Bottom of the lowest band, from local energies, in a face-centred cubic lattice with space group Fm3̄m

A particle in the infinite continuum has H = −∇² + V, where

V = −C₁ + 0.2 C₂ + 0.3 C₃
C₁ = cos x cos y cos z
C₂ = cos 2x + cos 2y + cos 2z
C₃ = cos 3x cos y cos z + cyclic

Lengths are in units of a/2π and energies of (2πħ/a)²/2m, for a cube of side a. Reciprocal vectors G = (h, j, l) have integer entries that are all even or all odd, and |G|² = h² + j² + l². Bound the least energy E₀, which is measured from V's mean. “+ cyclic” adds the two images, under x → y → z → x, of all the terms before it in its sum.

Bounds are rounded outwards (lower ones down, upper ones up). Percentages come from the printed numbers.

Term by term V ≥ −(1×1 + 0.2×3 + 0.3×3) = −2.5, and subdividing the cell proves V ≥ v = −0.692. To improve on E₀ ≥ −0.692, write H = (∇ + ∇S)†·(∇ + ∇S) + ε, with S real and periodic. Here ε = V + ∇²S − |∇S|² is the local energy of exp(−S). The first term is nonnegative and annihilates exp(−S), so min ε ≤ E₀ ≤ max ε (Barta).

Build S from C₁, C₂ and C₃. Each symmetrized wave C below has −∇²C = tC, so its coefficient in ∇Cᵢ·∇Cⱼ is that in CᵢCⱼ times (tᵢ + tⱼ − t)/2.

wave | t | size at most
C₁ | 3 | 1
C₂ | 4 | 3
C₃ | 11 | 3
C₄ = cos(2x + 2y) + cos(2x − 2y) + cyclic | 8 | 6
C₅ = cos 2x cos 2y cos 2z | 12 | 1
C₆ = cos 4x + cos 4y + cos 4z | 16 | 3
C₇ = cos 3x cos 3y cos z + cyclic | 19 | 3
C₈ = cos 4x cos 2y + cos 4x cos 2z + cyclic | 20 | 6
C₉ = cos 4x cos 2y cos 2z + cyclic | 24 | 3
C₁₀ = cos 5x cos y cos z + cyclic | 27 | 3
C₁₁ = cos(4x + 4y) + cos(4x − 4y) + cyclic | 32 | 6
C₁₂ = cos 6x + cos 6y + cos 6z | 36 | 3
C₁₃ = cos 4x cos 4y cos 2z + cyclic | 36 | 3
C₁₄ = cos 6x cos 2y + cos 6x cos 2z + cyclic | 40 | 6
C₁₅ = cos 6x cos 2y cos 2z + cyclic | 44 | 3

C₁² = 1/8 + (1/8) C₂ + (1/16) C₄ + (1/8) C₅, so |∇C₁|² = 3/8 + (1/8) C₂ − (1/16) C₄ − (3/8) C₅
C₁C₂ = (3/2) C₁ + (1/2) C₃, so ∇C₁·∇C₂ = 3 C₁ − C₃
C₁C₃ = (1/8) C₂ + (1/8) C₄ + (3/8) C₅ + (1/8) C₆ + (1/8) C₈ + (1/8) C₉, so ∇C₁·∇C₃ = (5/8) C₂ + (3/8) C₄ + (3/8) C₅ − (1/8) C₆ − (3/8) C₈ − (5/8) C₉
C₂² = 3/2 + C₄ + (1/2) C₆, so |∇C₂|² = 6 − 2 C₆
C₂C₃ = (3/2) C₁ + C₃ + C₇ + (1/2) C₁₀, so ∇C₂·∇C₃ = 9 C₁ + 2 C₃ − 2 C₇ − 3 C₁₀
C₃² = 3/8 + (1/4) C₂ + (3/16) C₄ + (3/4) C₅ + (1/4) C₈ + (1/2) C₉ + (1/8) C₁₁ + (1/8) C₁₂ + (1/4) C₁₃ + (1/8) C₁₄ + (1/8) C₁₅, so |∇C₃|² = 33/8 + (9/4) C₂ + (21/16) C₄ + (15/4) C₅ + (1/4) C₈ − (1/2) C₉ − (5/8) C₁₁ − (7/8) C₁₂ − (7/4) C₁₃ − (9/8) C₁₄ − (11/8) C₁₅

For S = s₁C₁ + s₂C₂ + s₃C₃, ε has mean −0.375 s₁² − 6 s₂² − 4.125 s₃², and its terms include C₁ times −1 − 3 s₁ − 6 s₁s₂ − 18 s₂s₃, C₂ times 0.2 − 4 s₂ − 0.125 s₁² − 1.25 s₁s₃ − 2.25 s₃² and C₃ times 0.3 − 11 s₃ + 2 s₁s₂ − 4 s₂s₃.

The coefficients −1/3, 0.05 and 3/110 would make ∇²S cancel V. Tuned for a term-by-term estimate, S = −0.31 C₁ + 0.049 C₂ + 0.024 C₃ gives
ε = −0.0528195 − 0.000028 C₁ − 0.0000085 C₂ + 0.000916 C₃ + 0.01083025 C₄ + 0.0394575 C₅ + 0.002942 C₆ + 0.004704 C₇ − 0.005724 C₈ − 0.009012 C₉ + 0.007056 C₁₀ + 0.00036 C₁₁ + 0.000504 C₁₂ + 0.001008 C₁₃ + 0.000648 C₁₄ + 0.000792 C₁₅.
The waves add up to at most 0.22569 in size, so E₀ ≥ −0.2786.

Tuned for the true minimum, S = −0.28 C₁ + 0.044 C₂ + 0.026 C₃ gives
ε = −0.0438045 − 0.106672 C₁ + 0.021779 C₂ − 0.015216 C₃ + 0.00947275 C₄ + 0.032325 C₅ + 0.002052 C₆ + 0.004576 C₇ − 0.005629 C₈ − 0.008762 C₉ + 0.006864 C₁₀ + 0.0004225 C₁₁ + 0.0005915 C₁₂ + 0.001183 C₁₃ + 0.0007605 C₁₄ + 0.0009295 C₁₅.
Subdivision proves −0.0851 ≤ ε ≤ 0.191 everywhere.

Since min ε is concave in S, it can be maximized numerically, and then proved by subdivision. The listed waves join S in order of their terms' sizes in the last ε above. The shortfall is measured from the upper end of −0.0524501 ≤ E₀ ≤ −0.0524500, which Ritz's method and a Schur complement give in 863 fully symmetric functions (the ground state is positive, so it has that symmetry).

waves in S | rounded coefficients of C₁, C₂, C₃ | E₀ ≥ | relative shortfall | time
C₁, C₂ and C₃ | −0.27, 0.044, 0.026 | −0.0839 | 60% | 4.7 s
+ C₄, C₈ | −0.30, 0.048, 0.024 | −0.0774 | 48% | 0.5 s
+ C₅, C₉, C₁₀ | −0.31, 0.047, 0.024 | −0.0591 | 13% | 0.6 s
+ C₆, C₇, C₁₁, C₁₂, C₁₃, C₁₄, C₁₅ | −0.31, 0.049, 0.024 | −0.0537 | 2.4% | 0.9 s

Second-order perturbation theory gives −1²×(1/8)/3 − 0.2²×(3/2)/4 − 0.3²×(3/8)/11 ≈ −0.05973, which is provably too low, by about 14% of |E₀|.

Scale V by λ, and compare the first row's bound and relative shortfall with those of the Schur complement on the 5 functions of least t, which lowers λV among the rest to a floor proved afresh for each λ. Barta's bounds use the unrounded coefficients.

λ | E₀ at most | floor of λV | rounded coefficients in S | Barta | Schur
1 | −0.0524500 | −0.692 | −0.27, 0.044, 0.026 | −0.0839 (60%) | −0.0524519 (0.0036%)
4 | −0.5959 | −2.77 | −0.77, 0.14, 0.094 | −0.802 (35%) | −0.5970 (0.18%)
16 | −4.56 | −11.1 | −1.7, 0.34, 0.30 | −5.55 (22%) | −4.95 (8.6%)

The Schur bound is the higher at each of these depths.